Handy–Bessis bounds for the potential 0.5/r − 2r inside a hard wall at r = 4 (three dimensions, ℓ = 1)

A particle in three dimensions has H = ½p² + V(r) inside a hard wall at r = 4, with V = 0.5/r − 2r and ħ = m = 1. Its angular momentum is ℓ = 1. Bound the lowest level of this sector, E₀.

Bounds, including derived ones, are rounded outwards (lower ones down, upper ones up). Widths and widening factors come from the printed numbers.

The reduced radial function u obeys −0.5u″ + Uu = Eu, with U = r⁻² + 0.5r⁻¹ − 2r, and vanishes at the origin like r². The lowest state has no node, so μₜ = ∫rᵗ Gu dr, with G = r², are the moments of a positive measure. For a test function Gh, (H − E)Gh = GR with
  R = −0.5h″ − 2r⁻¹h′ + (−2r + 0.5r⁻¹ − E)h.
At E = E₀, ∫GRu dr = −σh(4), where σ = 0.5r² |u′| at r = 4. Taking h = rᵗ gives
  −2μₜ₊₁ − Eμₜ + 0.5μₜ₋₁ − 0.5t(t + 3)μₜ₋₂ + σ·4ᵗ = 0
With μ₀ = 1, in terms of E, μ₁ and μ₋₁,
  σ = E + 2μ₁ − 0.5μ₋₁
  μ₂ = 0.25 + 2E + 4μ₁ − 0.5Eμ₁ − 2μ₋₁
  μ₃ = −2.5 + 7.875E − E² + 16.25μ₁ − 2Eμ₁ + 0.25E²μ₁ − 4μ₋₁ + Eμ₋₁
  μ₄ = (1 + 540E − 63E² + 8E³ + 968μ₁ − 132Eμ₁ + 16E²μ₁ − 2E³μ₁ − 264μ₋₁ + 32Eμ₋₁ − 8E²μ₋₁)/16

Their Hankel matrix must be positive, also when weighted by 4r⁻¹ − 1. For instance,
  μ₂ − μ₁² = 0.25 + 2E + 4μ₁ − 0.5Eμ₁ − 2μ₋₁ − μ₁² ≥ 0
  μ₁μ₃ − μ₂² = (−1 − 16E − 64E² − 72μ₁ − 126Eμ₁ + 16E²μ₁ + 16μ₋₁ + 128Eμ₋₁ + 4μ₁² + 32Eμ₁² + 192μ₁μ₋₁ − 16Eμ₁μ₋₁ − 64μ₋₁²)/16 ≥ 0
Where that fails, some h has R > 0 and is not negative at a wall, which the integral above forbids at E₀. At E = −5.3,
  h = −r³ + 5r² − 7r + 12.2
  h′ = −3r² + 10r − 7
  h″ = −6r + 10
  R = 2r⁴ − 15.3r³ + 40r² − 50r + 36.16 + 20.1r⁻¹
R is positive for 0 < r < 4, with minimum 0.20 at r ≈ 3.31. As h > 0 too, the local energy E + R/h exceeds E, and E₀ > −5.3 (Barta).
At E = −4.784,
  h = −r⁷ + 20r⁶ − 164r⁵ + 719r⁴ − 1844.8r³ + 2811r² − 2357.8r + 858.44
  h′ = −7r⁶ + 120r⁵ − 820r⁴ + 2876r³ − 5534.4r² + 5622r − 2357.8
  h″ = −42r⁵ + 600r⁴ − 3280r³ + 8628r² − 11068.8r + 5622
  R = 2r⁸ − 44.784r⁷ + 423.18r⁶ − 2177.576r⁵ + 6507.296r⁴ − 10808.0232r³ + 7175.024r² + 5012.1048r − 11127.12304 + 5144.82r⁻¹
R is positive for 0 < r < 4, with minimum 0.061 at r ≈ 3.33. Also h > 0, so E₀ > −4.784.
At E = −4.72,
  h = −r⁵ + 12.6r⁴ − 59.4r³ + 133.7r² − 152r + 68.805
  h′ = −5r⁴ + 50.4r³ − 178.2r² + 267.4r − 152
  h″ = −20r³ + 151.2r² − 356.4r + 267.4
  R = 2r⁶ − 29.92r⁵ + 177.772r⁴ − 521.468r³ + 728.964r² − 253.6r − 419.7404 + 338.4025r⁻¹
R is positive for 0 < r < 4, with minimum 0.011 at r ≈ 3.63. Here h(4) = 0.005, and h changes sign at r ≈ 1.19 and just inside the wall. Kept only where h < 0, so that hR < 0, the test function is a trial state of energy below E, so E₀ < −4.72.
The table has the best bounds found as more moments are used, each with an exactly checked h. Diagonalization guides the search for E. The interval's width is relative to the first excitation energy in this sector, E₁ − E₀ ≈ 2.41.

moments up to | matrix size | E₀ | width | seconds
r² | 2 | ≥ −5.8 | — | 0.03
r⁴ | 3 | [−5.14, −3.5] | 0.68 | 0.03
r⁶ | 4 | [−4.84, −4.735] | 0.044 | 0.03
r⁸ | 5 | [−4.780, −4.749] | 0.013 | 0.05
r¹⁰ | 6 | [−4.7691, −4.7663] | 0.0012 | 0.06
r¹² | 7 | [−4.76784, −4.767746] | 3.9×10⁻⁵ | 0.07
r¹⁴ | 8 | [−4.767785, −4.767765] | 8.3×10⁻⁶ | 0.07
r¹⁶ | 9 | [−4.76777632, −4.76777569] | 2.6×10⁻⁷ | 0.09

With moments up to r⁶: leaving out the matrix weighted by 4r⁻¹ − 1 widens the interval to [−5.20, −4.50], by a factor of 6.7.

E₀ is concave in the coefficient of r⁻¹ in V, with slope ⟨r⁻¹⟩. The same method gives E₀ ≥ −4.8350219 at 0.3 and E₀ ≥ −4.7006338 at 0.7. The chords to E₀ ≤ −4.76777569 at 0.5 put ⟨r⁻¹⟩ in [0.33570, 0.33624], and diagonalization gives 0.33597.

Let E* be the lowest level for ℓ = 2. With test functions r³ h, and now μₜ = ∫rᵗ r³ u dr and σ = 0.5r³ |u′| at r = 4,
  R = −0.5h″ − 3r⁻¹h′ + (−2r + 0.5r⁻¹ − E)h
  −2μₜ₊₁ − Eμₜ + 0.5μₜ₋₁ − 0.5t(t + 5)μₜ₋₂ + σ·4ᵗ = 0
  σ = E + 2μ₁ − 0.5μ₋₁
  μ₂ = 0.25 + 2E + 4μ₁ − 0.5Eμ₁ − 2.5μ₋₁
  μ₃ = −3.5 + 7.875E − E² + 16.25μ₁ − 2Eμ₁ + 0.25E²μ₁ − 4μ₋₁ + 1.25Eμ₋₁
At E = −4.63,
  h = r⁵ − 90r³ + 490r² − 950r + 696.2
  h′ = 5r⁴ − 270r² + 980r − 950
  h″ = 20r³ − 540r + 980
  R = −2r⁶ + 4.63r⁵ + 180.5r⁴ − 1421.7r³ + 4123.7r² − 4465.9r − 681.594 + 3198.1r⁻¹
R is positive for 0 < r < 4, with minimum 0.22 at r ≈ 3.22. Also h > 0, so E* > −4.63.
At E = −4.47,
  h = −r⁵ + 10r⁴ − 32r³ + 38.6r² − 31r + 18.42
  h′ = −5r⁴ + 40r³ − 96r² + 77.2r − 31
  h″ = −20r³ + 120r² − 192r + 77.2
  R = 2r⁶ − 24.47r⁵ + 108.2r⁴ − 190.24r³ + 38.542r² + 227.89r − 203.3626 + 102.21r⁻¹
R is positive for 0 < r < 4, with minimum 0.034 at r ≈ 3.61. Here h(4) = 0.02, and h changes sign at r ≈ 1.19 and just inside the wall, so E* < −4.47.
Moments up to r¹⁶ put E* in [−4.53872924, −4.53872889], and E* − E₀ in [0.22904645, 0.22904743].